Weighted clusters for the spin-1/2 Heisenberg model in a field on a three-coordinated tetragonal net, J = (0.2, 1), h = 0.5

Spins 1/2 sit on an infinite three-coordinated tetragonal net. Its 3D cell has eight sites (A1 to A8), and A8(1,0,0) is A8 shifted by (1,0,0) cells. Each cell's twelve bonds form two symmetry classes:
class 1, J₁ = 0.2: A1–A2, A1–A4, A2–A3, A3–A4, A5–A6, A5–A8, A6–A7, A7–A8 (making squares)
class 2, J₂ = 1: A1–A8(1,0,0), A2–A5, A3–A6(0,−1,0), A4–A7(0,−1,−1) (making dimers)
H = Σ J Sᵢ·Sⱼ − h Σ Sᶻᵢ counts each bond once, with h = 0.5 and ħ = 1. Bound the ground-state energy per site, e.

Bounds are rounded outwards (lower ones down, upper ones up). Gaps and percentages come from the printed numbers.

Let c₁, c₂ be the means of ⟨S·S⟩ over each class and m that of ⟨Sᶻ⟩ over the sites. Then e = 0.2 c₁ + 0.5 c₂ − 0.5 m. Let each bond take the field (5/14)|J| from each end. One bond splits by its total Sᶻ, with levels −0.15, 0.05, −3/140, 17/140 in class 1; −0.75, 0.25, −3/28, 17/28 in class 2. Term by term, e ≥ −0.15 − (1/2) × 0.75 = −0.5250.

Any state bounds e from above. These repeat a unit along the given cell vectors, perhaps with commuting or disjoint gates on top, so that interval arithmetic can evaluate them on the infinite lattice.
optimized unit | repeated by | e ≤
eight unentangled spins | (1,0,0) (0,1,0) (0,0,1) | −0.2196
eight spins with 12 commuting gates exp(−iθSᶻSᶻ), one a bond, in local axes | (1,0,0) (0,1,0) (0,0,1) | −0.375 + 10⁻⁶
one 16-site cluster | (1,1,0) (1,0,1) (0,1,1) | −0.3772
one 16-site cluster joined by two 4-site gates | (1,1,2) (1,0,0) (0,1,0) | −0.3772

For Anderson's cluster bound, spread one cell's total couplings, 1.6 for c₁, 4 for c₂ and −4 for m, over the matching terms in a cluster, to make an operator W. Averaged over its symmetry copies, ⟨W⟩ = 8e in the ground state, so e ≥ λ/8 for its lowest eigenvalue λ. The weights can be tuned, and other terms added with weights that cancel over equivalent places, since neither changes that average. These are six of 44 clusters tried with tuned weights, each the best trade-off of bound and simplicity in its size range, except IV, picked as a weaker contrast:
I, a class-2 bond with three of its four neighbours: A1, A8(1,0,0), A5(1,0,0), A7(1,0,0), A2
II, A1 with its three neighbours and three further sites: A1, A8(1,0,0), A2, A4, A3, A5, A7(0,−1,−1)
III, A1 with its three neighbours and four further sites: A1, A8(1,0,0), A2, A4, A5(1,0,0), A7(1,0,0), A5, A7(0,−1,−1)
IV, a class-1 square with its four neighbours: A1, A2, A3, A4, A5, A6(0,−1,0), A8(1,0,0), A7(0,−1,−1)
V, a class-2 bond with its four neighbours and six further sites: A1, A8(1,0,0), A2, A4, A5(1,0,0), A7(1,0,0), A3, A6(1,0,0), A5, A2(1,0,0), A7(0,−1,−1), A4(1,1,1)
VI, a class-2 bond with its four neighbours and eight further sites: A1, A8(1,0,0), A2, A4, A5(1,0,0), A7(1,0,0), A3, A6(1,0,0), A6(0,−1,0), A3(1,1,0), A5, A2(1,0,0), A7(0,−1,−1), A4(1,1,1)

The table has certified lower bounds on e, with the number of free weights in brackets. The gap is from a row's best bound to the best trial state's energy, relative to that energy's magnitude, 0.3772.
cluster | sites | bonds by class | equal weights | tuned weights | added pair terms | added three-site terms | gap | seconds
I | 5 | 3+1 | −0.5289 | −0.3890 (6) | −0.3887 (14) | −0.3884 (32) | 3.0% | 0.3
II | 7 | 4+3 | −0.4203 | −0.3841 (6) | −0.3838 (18) | −0.3834 (60) | 1.6% | 0.8
III | 8 | 4+3 | −0.4492 | −0.3821 (6) | −0.3809 (16) | −0.3798 (46) | 0.69% | 1
IV | 8 | 4+4 | −0.3834 | −0.3834 (1) | none free | none free | 1.6% | 1
V | 12 | 8+5 | −0.4245 | −0.3805 (5) | −0.3803 (17) | −0.3796 (59) | 0.64% | 20
VI | 14 | 8+7 | −0.3823 | −0.3802 (7) | −0.3800 (29) | not run | 0.74% | 18
On V, tuned weights close 93% of the gap from −0.4245, added pair terms 0.42% and added three-site terms 1.5%.

Number the sites of V from 1 to 12. Each row's terms share its weight evenly.
for | terms | equal weight | mean in a ground state of that W | tuned weight
c₁ | 1–3, 1–4, 2–5, 2–6 | 0.8 | −0.052 | 1.6
c₁ | 3–7, 4–7, 5–8, 6–8 | 0.8 | −0.110 | 0
c₂ | 1–2 | 0.8 | −0.736 | 3.1
c₂ | 3–9, 4–11, 5–10, 6–12 | 3.2 | −0.732 | 0.9
m | 1, 2 | −2/3 | 0.0002 | −2.6
m | 3, 4, 5, 6 | −4/3 | −0.062 | −0.7
m | 7, 8 | −2/3 | 0.480 | 0
m | 9, 10, 11, 12 | −4/3 | 0.072 | −0.7
Equal weights let m be −0.062 on site 3 but 0.480 on the equivalent site 7. Tuning gives these two terms the weights −0.18 and 0, and both means become 0.004 in a mixture of the tuned W's lowest states. For total Sᶻ = −1, 0, 1, 2, 3, W's lowest levels are −3.0443, −3.0443, −3.0443, −3.0268, −2.9871, and no other sector goes below the least of them. With these rounded weights, interval Cholesky factorization proves W ≥ −3.0444, so e ≥ −0.3806. The table's −0.3805 comes from a separate certificate, with the weights tuned to seven decimals.

That optimum still tells apart operators that the lattice makes equivalent. Added terms equalize the set below, the best of up to four tried, using two of the twelve further free weights.
added terms | mean beforehand | weight
SˣSˣ + SʸSʸ on 1–5, 1–6, 2–3, 2–4 | 0.039 | 0.0101
SˣSˣ + SʸSʸ on 1–9, 1–11, 2–10, 2–12 | 0.039 | −0.1073
SˣSˣ + SʸSʸ on 7–9, 7–11, 8–10, 8–12 | 0.056 | 0.0972
The eight earlier weights are now 1.5059, 0.0941, 3.0766, 0.9234, −2.4281, −0.7854, −0.0007, −0.7858. With this rounding, W ≥ −3.0426, so e ≥ −0.3804, a gain of 0.0002. The table's −0.3803 comes from a separate certificate, with all 17 free weights tuned to seven decimals.

The best lower bound is the table's entry for V with added three-site terms, whose certificate isn't printed. So −0.3796 ≤ e ≤ −0.3772, which is 0.1576 to 0.1600 below the unentangled state's −0.2196. Diagonalizing 16 sites with periods (1,1,0) (1,0,1) (0,1,1) gives an uncertified −0.3791.
uncertified mean | optimum of cluster V | best trial state | difference × coefficient in e
c₁ | −0.0500 | −0.0228 | 0.0054
c₂ | −0.7390 | −0.7453 | −0.0032
m | 0.0000 | 0.0000 | 0.0000
The last column adds up to 0.0022, which differs from cluster V's gap of 0.0024 owing to rounding.

Retuning cluster V, without added terms, at other values of h gives these bounds, beside its uncertified means:
h | e ≥ | c₁ | c₂ | m
0.1 | −0.3797 | −0.05 | −0.74 | 0.001
0.3 | −0.3799 | −0.05 | −0.74 | 0.002
0.7 | −0.3818 | −0.08 | −0.72 | 0.01
0.9 | −0.3940 | −0.19 | −0.50 | 0.12
1.3 | −0.4848 | −0.03 | −0.05 | 0.35
Used as a trial state at another h, the original ground state has energy e + (−m)(h − 0.5), which can't be below that row's bound. Since e ≤ −0.3772, h = 0.7 gives m ≤ (−0.3818 + 0.3772)/(−0.2) ≤ 0.023 and h = 0.1 gives m ≥ (−0.3797 + 0.3772)/0.4 ≥ −0.007.